A band-filling lower bound for the attractive Hubbard model on the zigzag ladder at n = 1

Spin-½ electrons move on an infinite one-dimensional lattice. The bonds are of two types:
  α (first neighbours): j–(j+1), with t = 1
  β (second neighbours): j–(j+2), with t = −0.5
Each site has four bonds.

  H = −Σ_bonds t T_ij + Σ_sites U d_i,

with T_ij = Σ_σ (c†_iσ c_jσ + h.c.), n_i = n_i↑ + n_i↓ and d_i = n_i↑ n_i↓. Here U = −3. There is n = 1 electron per site, and e is the ground-state energy per site. How well does Pauli's principle for the Hubbard operators bound e?

Bounds are rounded outwards (lower ones down, upper ones up). Gaps and percentages come from the printed numbers.

All sites are equivalent, so a ground state averaged over lattice symmetries and spin rotations has ⟨n_iσ⟩ = 1/2. Split c_σ into ξ_σ = c_σ(1 − n_−σ) and η_σ = c_σ n_−σ. Their mean anticommutators are 1/2 and 1/2, with no cross term. On a site Σ_σ η†η = 2d and ξ†η = 0, so for any μ and λ, H − μN is a quadratic form in (ξ, η). Each level ε of the hopping matrix gives it the block [[ε − μ, ε − λ], [ε − λ, ε − μ − 1.5]]. Since 0 ≤ A†A ≤ {A, A†} for any sum A of these operators, the matching block of occupations lies between 0 and diag(1/2, 1/2). Its least energy f is the sum of the negative eigenvalues of that diagonal matrix times the form's block. They solve E² − τE + D = 0, with τ the product's trace and D its determinant. With both spins,
  e ≥ μ + 2 avg f(ε),
where avg is the mean over the levels.

The band is ε = −2 cos k + cos 2k. Let w sum the products of t over the walks of j steps from the origin to each site. By j:
    1: 1 on (−1), (1); −0.5 on (−2), (2). Σw² = 2.5.
    2: 2.5 on (0); −1 on (−3), (−1), (1), (3); 1 on (−2), (2); 0.25 on (−4), (4). Σw² = 12.375.
    3: 4.5 on (−1), (1); −3.375 on (−2), (2); −3 on (0); 1.75 on (−3), (3); −1.5 on (−4), (4); 0.75 on (−5), (5); −0.125 on (−6), (6). Σw² = 84.0625.
    4: 12.375 on (0); −9.5 on (−1), (1); 8.5 on (−2), (2); −7.5 on (−3), (3); 4.25 on (−4), (4); −2.5 on (−5), (5); 1.5 on (−6), (6); −0.5 on (−7), (7); 0.0625 on (−8), (8). Σw² = 82467/128.
The moment M_j = avg ε^j is (−1)^j w at the start, and M_2j = Σw². These and longer walks give M_1 = 0, M_2 = 2.5, M_3 = 3, M_4 = 12.375, M_5 = 27.5, M_6 = 84.0625, M_7 = 223.125 and M_8 = 82467/128.

A site's |t| add up to 3, so x = ε/3 lies in [−1, 1], and any polynomial p(x) ≤ f there gives a bound. It suffices that p ≤ 0, p ≤ τ and p² − τp + D ≥ 0, which exact root isolation confirms. The mean of x^j is M_j/3^j, shown rounded where it is long.
  μ = −0.8, λ = 0: τ = ε + 0.05, D = 0.025ε − 0.14, p = −1.286x² + 1.5x − 0.493, and −0.8 + 2(−0.493 − 1.286 × 5/18) gives e ≥ −2.5005.
  μ = −1.3, λ = −0.6: τ = ε + 0.55, D = −0.025ε − 0.155, p = −0.417x⁴ + 1.206x³ − 1.309x² + 0.689x − 0.233, and −1.3 + 2(−0.233 − 1.309 × 5/18 + 1.206 × 1/9 − 0.417 × 11/72) gives e ≥ −2.3527.
  μ = −1.3, λ = −0.6: τ = ε + 0.55, D = −0.025ε − 0.155, p = 0.466x⁶ − 0.958x⁵ − 0.049x⁴ + 1.503x³ − 1.471x² + 0.664x − 0.22, and −1.3 + 2(−0.22 − 1.471 × 5/18 + 1.503 × 1/9 − 0.049 × 11/72 − 0.958 × 55/486 + 0.466 × 0.11531) gives e ≥ −2.3476.
For the last, with each entry rounded from its exact value:
ε | τ | D | roots | f | p
−3 | −2.450 | −0.080 | −2.482, 0.032 | −2.482 | −2.483
−2.25 | −1.700 | −0.099 | −1.756, 0.056 | −1.756 | −1.885
−1.5 | −0.950 | −0.118 | −1.061, 0.111 | −1.061 | −1.073
−0.75 | −0.200 | −0.136 | −0.482, 0.282 | −0.482 | −0.501
0 | 0.550 | −0.155 | −0.205, 0.755 | −0.205 | −0.220
0.75 | 1.300 | −0.174 | −0.122, 1.422 | −0.122 | −0.123
1.5 | 2.050 | −0.193 | −0.090, 2.140 | −0.090 | −0.094
2.25 | 2.800 | −0.211 | −0.074, 2.874 | −0.074 | −0.075
3 | 3.550 | −0.230 | −0.064, 3.614 | −0.064 | −0.065

Upper bounds come from trial states. Uncorrelated sites, filled at random so as to minimize just the on-site terms, have energy −1.5. A BCS state (on-site pair amplitudes up to 0.34) gives e ≤ −2.1599. Matrix-product states of bond dimension 16, 40 and 100 give e ≤ −2.2136, −2.2199 and −2.2205. A gap is the distance from a lower bound to −2.2205, relative to the energy −1.5 + 2.2205 = 0.7205 gained over the uncorrelated sites.

Higher degrees use longer walks:
highest degree allowed | μ | λ | lower bound | gap | seconds
2 | −0.8 | 0 | −2.5005 | 39% | 0.2
4 | −1.3 | −0.6 | −2.3527 | 18% | 0.2
6 | −1.3 | −0.6 | −2.3476 | 18% | 0.3
8 | −1.14 | −0.51 | −2.3364 | 16% | 0.3
12 | −1.23 | −0.53 | −2.3343 | 16% | 0.5
16 | −1.17 | −0.52 | −2.3340 | 16% | 0.7
24 | −1.35 | −0.52 | −2.3340 | 16% | 2

Bounding the two parts of H separately gives −1.2794 for the free band (at degree 24) and −1.5 for the on-site term, or −2.7794 together, a gap of 78%. The table's last row closes 80% of that. With λ = μ, so that no multiple of ξ†η = 0 is added to H − μ Σ c†c, degree 24 gives −2.4979 in place of −2.3340.

Anderson's bound instead spreads one cell of H − μN over equivalent terms of an operator h on the sites 0 1 2 3 4 5, numbered from 1, and takes its lowest level over all particle numbers. The best weights, at μ = −2.14, round to
  h = −0.17(T_12 + T_56)/2 − 0.49(T_23 + T_45)/2 − 0.34 T_34 + 0.19(T_13 + T_46)/2 + 0.31(T_24 + T_35)/2 + 0.04(d_1 + d_6)/2 − 1.01(d_2 + d_5)/2 − 2.03(d_3 + d_4)/2 + 0.01(n_1 + n_6)/2 + 0.73(n_2 + n_5)/2 + 1.4(n_3 + n_4)/2.
With 0, 1, 2, … electrons the lowest levels are about 0.00, −0.03, −0.08, −0.095, −0.128, −0.133, −0.137, −0.136, −0.131, 0.06, 0.17, 0.89, 1.28. The proved minimum gives e ≥ −0.1373 − 2.14 = −2.2773. A separate certificate, not shown, has less rounded coefficients, and its own minimum over all particle numbers gives −2.2772.
Below, U varies, and new upper bounds are from mean-field states.
U | separate parts | degree 24 | cluster | upper bound
−0.75 | −1.6544 | −1.4998 | −1.5344 | −1.4620
−1.5 | −2.0294 | −1.7595 | −1.7606 | −1.6673
−3 | −2.7794 | −2.3340 | −2.2772 | −2.2205
−6 | −4.2794 | −3.6041 | −3.4938 | −3.3898
−12 | −7.2794 | −6.3719 | −6.2693 | −6.2048
The cluster beats the degree-24 bound at U = −3, −6 and −12.

Result: −2.2772 ≤ e ≤ −2.2205, a gap of 7.9%. The lower bound comes from the separate certificate for the cluster. The best mean-field energy found, −2.1599, is too high by 0.0606 to 0.1173.